Lower bounds from smaller clusters, for charges (+3, +3, −2, −2, −2) of masses (1.5, 1.5, 1.5, 1, 1) in a plane

Five point charges move in a continuous plane, with H = Σ pᵢ²/2mᵢ + Σᵢ<ⱼ qᵢqⱼ/rᵢⱼ and ħ = 1. Particles 1 to 5 have charges +3, +3, −2, −2, −2 and masses 1.5, 1.5, 1.5, 1, 1. E is the bottom of the spectrum, at zero total momentum, with identical particles symmetric in space. Labels such as 13 name groups of particles. Bound E by splitting H.

Bounds are rounded outwards (lower ones down, upper ones up). Gaps, and percentages of them, come from the printed numbers.

If H is split into pieces, E is at least the sum of their ground energies. An attraction −g/r with kinetic energy νk²/2, where the momentum k is conjugate to the separation, has the ground energy −2g²/ν. An isolated pair has ν = 1/mᵢ + 1/mⱼ:
attracting pairs | g | ν | energy alone
13, 23 | 6 | 4/3 | −54
14, 15, 24, 25 | 6 | 5/3 | −43.2

Drop the repulsions (12, 34, 35, 45) and divide each particle's kinetic energy equally among its attractions. Rounded down, the pairs get ν₁₃ = ν₂₃ = 5/9; ν₁₄ = ν₁₅ = ν₂₄ = ν₂₅ = 13/18, so E ≥ −2[2 × 36/(5/9) + 4 × 36/(13/18)] ≥ −657.97. Better, particle 1 gives 0.5 to 13, 0.25 to 14 and 0.25 to 15; 2 gives 0.5 to 23, 0.25 to 24 and 0.25 to 25; 3 gives 0.5 to 13 and 0.5 to 23; 4 gives 0.5 to 14 and 0.5 to 24; 5 gives 0.5 to 15 and 0.5 to 25. Then ν₁₃ = ν₁₄ = ν₁₅ = ν₂₃ = ν₂₄ = ν₂₅ = 2/3, and E ≥ −2[6 × 36/(2/3)] = −648.00.

At zero total momentum p₁ can be eliminated, and any combination Σcₙpₙ with cⱼ − cᵢ = 1 (and c₁ = 0) is conjugate to the separation of i and j. A semidefinite program picks
k₁₃ = 0.55p₂ + p₃ + 0.4p₄ + 0.4p₅, ν₁₃ = 0.915
k₁₄ = 0.43p₂ + 0.31p₃ + p₄ + 0.31p₅, ν₁₄ = 1.038
k₁₅ = 0.43p₂ + 0.31p₃ + 0.31p₄ + p₅, ν₁₅ = 1.038
k₂₃ = −0.55p₂ + 0.45p₃ − 0.16p₄ − 0.16p₅, ν₂₃ = 0.915
k₂₄ = −0.43p₂ − 0.12p₃ + 0.57p₄ − 0.12p₅, ν₂₄ = 1.038
k₂₅ = −0.43p₂ − 0.12p₃ − 0.12p₄ + 0.57p₅, ν₂₅ = 1.038
To three decimals, Σνk² is 1.321p₂² + 1.33p₃² + 1.66p₄² + 1.66p₅² + 1.321p₂·p₃ + 1.331p₂·p₄ + 1.331p₂·p₅ + 1.331p₃·p₄ + 1.331p₃·p₅ + 1.343p₄·p₅, and twice the kinetic energy is 1.333p₂² + 1.333p₃² + 1.667p₄² + 1.667p₅² + 1.333p₂·p₃ + 1.333p₂·p₄ + 1.333p₂·p₅ + 1.333p₃·p₄ + 1.333p₃·p₅ + 1.333p₄·p₅. Unrounded, the latter minus the former is positive semidefinite. So E ≥ −2[2 × 36/0.915 + 4 × 36/1.038] ≥ −434.84.

A triple can also keep part of a repulsion. Each takes a positive part of the kinetic form, which fixes its three ν (rounded here, with their shares of the isolated values; the rest of each is spent in triples that lack that pair). Its energy is at least inf (hφ)/φ for its Hamiltonian h and any φ > 0 (Barta). Here log φ is a polynomial of 255 terms in compactified distances, and Bernstein expansions verify the infimum. With optimized shares:
134 (and likewise 135, 234, 235): potential −1.41/r₁₃ − 1.86/r₁₄ + 2/r₃₄, with ν₁₃ = 0.2716 (20%), ν₁₄ = 0.4153 (25%), ν₃₄ = 0.0768 (4.6%). Its pair 14 alone would have −16.66, and the triple is above −16.957.
145 (and likewise 245): potential −1.56/r₁₄ − 1.56/r₁₅ + 2/r₄₅, with ν₁₄ = 0.3341 (20%), ν₁₅ = 0.3341 (20%), ν₄₅ = 0.0804 (4.0%). Its pair 14 alone would have −14.57, and the triple is above −15.148.
123: potential −3.18/r₁₃ − 3.18/r₂₃ + 3.78/r₁₂, with ν₁₃ = 0.6486 (49%), ν₂₃ = 0.6486 (49%), ν₁₂ = 0.0887 (6.7%). Its pair 13 alone would have −31.18, and the triple is above −34.725.
124 (and likewise 125): potential −2.58/r₁₄ − 2.58/r₂₄ + 2.61/r₁₂, with ν₁₄ = 0.6758 (41%), ν₂₄ = 0.6758 (41%), ν₁₂ = 0.0493 (3.7%). Its pair 14 alone would have −19.70, and the triple is above −24.935.
So E ≥ −4 × 16.957 − 2 × 15.148 − 34.725 − 2 × 24.935 ≥ −182.72.

From above, 300 correlated Gaussians give E ≤ −133.56, in ball arithmetic. Relative to that energy:
pieces | E ≥ | gap | seconds
pairs, equal shares | −657.97 | 393% | –
pairs, tuned shares | −648.00 | 385% | –
pairs, mixed momenta | −434.84 | 226% | 0.03
triples | −182.72 | 37% | 180
Thus −182.72 ≤ E ≤ −133.56, from the row for triples. Triples close 84% of the gap that pairs leave.

The rest is uncertified. The triples' own trial energies add up to −180.69, so up to about 4.1% of their gap comes from bounding them, and the rest from the splitting. With the repulsions dropped, the best triples would give about −412. In the Gaussian state the repulsion is 62.0 (12), 58.8 (34, 35) and 26.8 (45), or 49% of the pairs' gap of 301.28. Each triple's mean in that state exceeds its bound. The last column is the loss, relative to |E|, of the best splitting without that triple and its copies.
triple | mean | excess, over all copies | loss without it
134 (×4) | −11.183 | 23.096 | 42%
145 (×2) | −9.348 | 11.600 | 16%
123 | −29.838 | 4.887 | 9.7%
124 (×2) | −20.150 | 9.570 | 28%

The relaxations' optimal ⟨1/r⟩, beside the Gaussian state's:
pairs | coupling | pairs' optimum | triples' optimum | Gaussians
12 | +9 | dropped | 5.9 | 6.89
13, 23 | −6 | 26.2 | 14 | 13.0
14, 15, 24, 25 | −6 | 23.1 | 13 | 10.8
34, 35 | +4 | dropped | 5.2 | 7.35
45 | +4 | dropped | 4.6 | 6.70